Bose–Bose mixture on the ABB chain at filling 1 + 1

Each site of the infinite ABB chain (the pattern A, B, B repeats) holds any number of bosons a and b, with n = n_a + n_b. An A site (1/3 of all) has 2 AB bonds, and a B site has 1 AB bond and 1 BB bond.
H = −Σ_AB K_ij − Σ_BB K_ij + Σ u_i, with K_ij = a_i†a_j + b_i†b_j + h.c. and u = ¾n_a(n_a − 1) + ¾n_b(n_b − 1) + 3n_a n_b, to which B sites add (2/3)n.
Bound e, the lowest energy per site at mean density ⟨n_a⟩ = 1 and ⟨n_b⟩ = 1.

Bounds and percentage ranges are rounded outwards (lower ends down, upper ends up), and the tail's coefficients down. Gaps and other percentages come from the printed numbers.

Anderson's bound writes H as a sum of overlapping cluster Hamiltonians h, each at least its lowest level. A chemical potential handles the density: replacing u by v = u − n shifts e by −2. Each h conserves N = Σ n, so small N can be diagonalized (levels at or near the minimum are rounded down, to certified floors). For the tail of large N, h is bounded by a sum of one-site floors, since ±K_ij ≤ n_i + n_j, and minimizing over the composition gives u ≥ ¾n² − ¾n before the shift on B.
An AB bond, from A to B, has h = −K₁₂ + ½v₁ + ½v₂. For N = 0…6 the lowest levels, with their (N_a, N_b), are 0, −1.347 (1, 0), −2.345 (2, 0), −2.984 (3, 0), −3.2597 (4, 0), −3.169 (5, 0), −2.71 (6, 0). For whole n the floor is 0.375n² − 1.875n ≥ n − 5.5 on A and 0.375n² − (37/24)n ≥ n − 4.25 on B, so h ≥ N − 9.75, which is at least −2.75 from N = 7 on.
A BB bond has h = −K₁₂ + ½(v₁ + v₂). For N = 0…5 the lowest levels, with their (N_a, N_b), are 0, −1.167 (1, 0), −1.993 (2, 0), −2.462 (3, 0), −2.5688 (4, 0), −2.31 (5, 0). For whole n the floor is 0.375n² − (37/24)n ≥ 0.6n − 3.05 on each end, so h ≥ 0.6N − 6.1, which is at least −2.5 from N = 6 on.
So e ≥ 2 + 2/3 × (−3.2597) + 1/3 × (−2.5688) ≥ −1.030.

For the star of bonds around an A site, let h be 0.64u − 0.81n at the centre, plus the mean of 0.34u + 0.06n − 0.98K over its 2 AB neighbours. For N = 0…9 the lowest levels, with their (N_a, N_b), are 0, −1.174 (1, 0), −1.877 (2, 0), −2.338 (3, 0), −2.632 (4, 0), −2.781 (5, 0), −2.7971 (6, 0), −2.687 (7, 0), −2.454 (8, 0), −2.1 (9, 0). For whole n the floor is 0.48n² − 2.27n ≥ 0.3n − 3.39 on the centre and 0.1275n² − 0.47417n ≥ 0.3n − 1.17501 on each of 2 tips, so h ≥ 0.3N − 5.74002, which is at least −2.7401 from N = 10 on.
For the star of bonds around a B site, let h be 0.68u − n at the centre, plus 0.18u − 0.1n − 0.51K for its AB neighbour, plus 0.15u − 0.04n − 0.5K for its BB neighbour. For N = 0…10 the lowest levels, with their (N_a, N_b), are 0, −1.047 (1, 0), −1.749 (2, 0), −2.262 (3, 0), −2.626 (4, 0), −2.856 (5, 0), −2.9626 (6, 0), −2.948 (7, 0), −2.817 (8, 0), −2.569 (9, 0), −2.208 (10, 0). For whole n the floor is 0.51n² − (31/15)n ≥ 0.45n − 449/150 on the centre, 0.135n² − 0.745n ≥ 0.45n − 2.62 on one tip and 0.1125n² − 0.5525n ≥ 0.45n − 2.21 on one tip, so h ≥ 0.45N − 7.8234, which is at least −2.8734 from N = 11 on.
The stars add up to H with u replaced by u − 1.01n, so e ≥ 2.02 + 1/3 × (−2.7971) + 2/3 × (−2.9626) ≥ −0.888.

Trial states bound e from above. The best Gutzwiller product of one-site states that was found without phase separation has probabilities P(0), P(1), … ≈ 0.021, 0.201, 0.417, 0.277, 0.074, 0.009, 0.001, <0.001, … with |⟨a⟩| = 0.95 and |⟨b⟩| = 0.95 on A, and 0.047, 0.296, 0.419, 0.196, 0.038, 0.004, <0.001, … with |⟨a⟩| = 0.90 and |⟨b⟩| = 0.90 on B. From its unrounded amplitudes, on-site energy 3.5744 and hopping −3.3521 give e ≤ 0.223. Products of clusters of 2 sites, holding 1/2 of the AB bonds and 1/2 of the BB bonds, give 0.001. Matrix-product states of bond dimension 2, 4 and 8 give −0.625, −0.692 and −0.725. Separating the species, each at density 2, in a matrix-product state, gives 1/2 × (−0.754) + 1/2 × (−0.754), or e ≤ −0.754.

In the table, a cluster's bonds first have equal weights within a class, each with its share of its ends. Then each u, n_a, n_b and bond gets its own weight. The chemical potential is optimized for every entry. Sectors up to the listed N (lower for a row's smaller clusters) are certified one by one, on symmetric states, which hold the lowest level by Perron–Frobenius. Gaps from the reweighted bounds to −0.754 are relative to T = 3.77, the size of the hopping energy in the phase-separated state.
clusters | sites | N ≤ | states in the largest sector | e ≥ (equal) | e ≥ (reweighted) | gap | seconds
bonds | 2, 2 | 18 | 100 | −1.030 | −1.020 | 7.1% | 3
stars | 3, 3 | 11 | 588 | −0.895 | −0.888 | 3.6% | 3
pairs of adjacent bonds of one class + BB bonds | 3, 2 | 11 | 300 | −0.932 | −0.932 | 4.7% | 1

Once averaged over the lattice's symmetries, a state has the same ⟨n⟩, ⟨u⟩ and ⟨K⟩ throughout each class, and reweighting exploits that. The optimum of the equally weighted stars has these uncertified averages:
part | averages | its best share of the class's u or K
α: 1 A site of degree 2 | ⟨n⟩ = 2.21, ⟨u⟩ = 2.65 | 0.69
β: 2 B sites of degree 1 | ⟨n⟩ = 1.89, ⟨u⟩ = 3.07 | 0.19
2 AB bonds α–β | ⟨K⟩ = 3.93 | 0.53
γ: 1 B site of degree 2 | ⟨n⟩ = 1.90, ⟨u⟩ = 3.16 | 0.64
δ: 1 A site of degree 1 | ⟨n⟩ = 2.22, ⟨u⟩ = 2.56 | 0.31
ε: 1 B site of degree 1 | ⟨n⟩ = 1.88, ⟨u⟩ = 3.02 | 0.17
1 AB bond γ–δ | ⟨K⟩ = 3.92 | 0.47
1 BB bond γ–ε | ⟨K⟩ = 3.64 | 1.00
After reweighting, ⟨u⟩ = 2.62 on A sites, ⟨u⟩ = 3.11 on B sites, ⟨K⟩ = 3.93 on AB bonds and ⟨K⟩ = 3.64 on BB bonds. Leaving the weights of n, of u or of the bonds unoptimized gives −0.893, −0.895 or −0.888. With all weights free, also making equivalent sites agree on every P(n) up to n = 5 adds nothing visible. Thus −0.888 ≤ e ≤ −0.754, and the Gutzwiller bound is too high by 25% to 30% of T.

With the hopping scaled by s, using reweighted stars:
s | e ≥ | Gutzwiller e ≤
1/4 | 1.851 | 2.270
1/2 | 0.986 | 1.740
3/4 | 0.062 | 1.029
5/4 | −1.851 | −0.638
3/2 | −2.824 | −1.532
2 | −4.785 | −3.381
As e is concave in s, the true hopping energy at s = 1 is at least (−4.785 + 0.754)/1 = −4.031 and at most (−0.754 − 0.986)/0.5 = −3.48.